Ground-state bootstrap of two coupled Kerr oscillators with one- and two-photon driving

Bosonic modes a and b have, with no cut-off on the number of quanta,
  H = a†²a² − a†a − 2(a†² + a²) + b†²b² − 2(b† + b) + 0.25(a†b + b†a).
Bound its lowest eigenvalue E₀ on both sides.

Bounds, including derived ones, are rounded outwards (lower ones down, upper ones up). Widths and growth factors come from the printed numbers.

Means are taken in a ground state, averaged over complex conjugation, so they are real. The equations of motion are
  [a, H] = 2a†a² − 4a† − a + 0.25b
  [b, H] = 2b†b² + 0.25a − 2
Stationarity, ⟨[O, H]⟩ = 0, gives
  O = a: 2⟨a†a²⟩ − 5⟨a⟩ + 0.25⟨b⟩ = 0
  O = b: 2⟨b†b²⟩ + 0.25⟨a⟩ − 2 = 0
  O = a²: 4⟨a†a³⟩ − 8⟨a†a⟩ + 0.5⟨ab⟩ − 4 = 0
  O = a†b: −2⟨a†b†a²⟩ + 2⟨b†²ab⟩ + 0.25⟨a†a⟩ + 4⟨ab⟩ + ⟨b†a⟩ − 0.25⟨b†b⟩ − 2⟨a⟩ = 0
  O = ab: 2⟨a†a²b⟩ + 2⟨b†ab²⟩ + 0.25⟨a²⟩ − ⟨ab⟩ − 4⟨b†a⟩ + 0.25⟨b²⟩ − 2⟨a⟩ = 0
No operator lowers the ground energy, so ⟨O†[H, O]⟩ ≥ 0:
  O = a: −2⟨a†²a²⟩ + 4⟨a²⟩ + ⟨a†a⟩ − 0.25⟨b†a⟩ ≥ 0
  O = a†: 2⟨a†²a²⟩ − 4⟨a²⟩ + 3⟨a†a⟩ + 0.25⟨b†a⟩ − 1 ≥ 0
  O = b: −2⟨b†²b²⟩ − 0.25⟨b†a⟩ + 2⟨b⟩ ≥ 0
  O = b†: 2⟨b†²b²⟩ + 0.25⟨b†a⟩ + 4⟨b†b⟩ − 2⟨b⟩ ≥ 0
  O = a†a: 8⟨a²⟩ − 0.25⟨b†a⟩ ≥ 0
  O = a†b: 2⟨a†²b†a²b⟩ − 2⟨a†b†²ab²⟩ − 0.25⟨a†b†a²⟩ − 4⟨b†a²b⟩ + 3⟨a†b†ab⟩ + 0.25⟨b†²ab⟩ − 2⟨b†²b²⟩ + 2⟨a†ab⟩ − 0.25⟨b†a⟩ − ⟨b†b⟩ + 2⟨b⟩ ≥ 0

For a short certificate, H equals −10.73 + v†Gv, where the positive pivots of G's Gaussian elimination show that it is a sum of squares:
  v = (a², b†b, a†a, b, a, b†, a†, 1), G = [0.7281, 0, 0, 0, 0.0311, 0, 0, −1.826; 0, 1, 0, 0.5483, 0.0428, −0.5483, −0.0428, −1.321; 0, 0, 0.2719, −0.0145, −0.2333, 0.0145, 0.2022, −0.8317; 0, 0.5483, −0.0145, 1.2424, 0.2112, 0, −0.0204, −1.778; 0.0311, 0.0428, −0.2333, 0.2112, 0.238, 0.0204, −0.174, 0.3757; 0, −0.5483, 0.0145, 0, 0.0204, 0.3996, 0.0388, 0.3263; 0, −0.0428, 0.2022, −0.0204, −0.174, 0.0388, 0.1535, −0.5779; −1.826, −1.321, −0.8317, −1.778, 0.3757, 0.3263, −0.5779, 10.1769], pivots ≈ 0.73, 1.0, 0.27, 0.94, 0.0020, 0.0016, 2.9×10⁻⁴, 0.019
So E₀ ≥ −10.73.

By themselves, squares O†O with O above degree 2 add nothing, since their leading terms can't cancel. They count in the rows that impose both ⟨O†O⟩ ≥ 0 and ⟨O†[H, O]⟩ ≥ 0. The table has the least and greatest ⟨H⟩ that the constraints allow, for all O up to a degree, from exactly checked semidefinite duals. The width between them is relative to 0.381, the best upper bound's gain over the best coherent state, whose energy is about −10.072.

constraints | free moments | lower | upper | width | seconds
squares only | 37 | −10.477 | none | — | 0.06
both, degree 2 | 51 | −10.477 | −6.076 | 12 | 0.2
both, degree 3 | 120 | −10.45399 | −8.784 | 4.4 | 3
both, degree 4 | 228 | −10.453368646 | −10.262 | 0.50 | 31

A trial state with 30 oscillator states a mode gives E₀ ≤ −10.453368629. With constraints left out at degree 3, each bound's distance from the opposite end of the best interval, [−10.453368646, −10.453368629], grows by the factor in brackets:

restriction | lower | upper
O above degree 2 only annihilates | −10.468 (×24) | −8.775 (×1.0)
O above degree 2 has at most one creation operator | −10.4609 (×12) | −8.778 (×1.0)
no O above degree 2 mixes modes | −10.45408 (×1.1) | −8.784 (×1.0)
⟨O†[H, O]⟩ ≥ 0 only to degree 2, stationarity kept | −10.4548 (×2.3) | −8.779 (×1.0)
⟨O†O⟩ only to degree 2 | −10.470 (×27) | −8.007 (×1.5)

With ⟨H⟩ at most the trial state's energy, the constraints bound other means, beside uncertified values.

mean of | certified at degree 3 | an optimum with squares only
a†a | [2.6556, 2.6573] | 2.68
b†b | [1.32300, 1.32358] | 1.32
a†²a² | [6.650, 6.668] | 6.63
a† + a | [−3.255, −3.239] | −3.19
a†² + a² | [5.1377, 5.1445] | 5.13
a†b + b†a | [−3.604, −3.587] | −3.54
a†b† + ab | [−3.582, −3.565] | −3.51
a†b†ab | [3.4934, 3.4962] | 3.52

The best coherent state, rounded to a = −1.6 and b = 1.1, gives E₀ ≤ −10.062. The ratio ⟨a†²a²⟩/⟨a†a⟩² is in [0.9417, 0.9456], so the number distribution is narrower than Poisson's. The variance of a + a† is in [0.85, 0.97], below the vacuum's 1. The covariance of a†a and b†b is negative, in [−0.0238, −0.0171].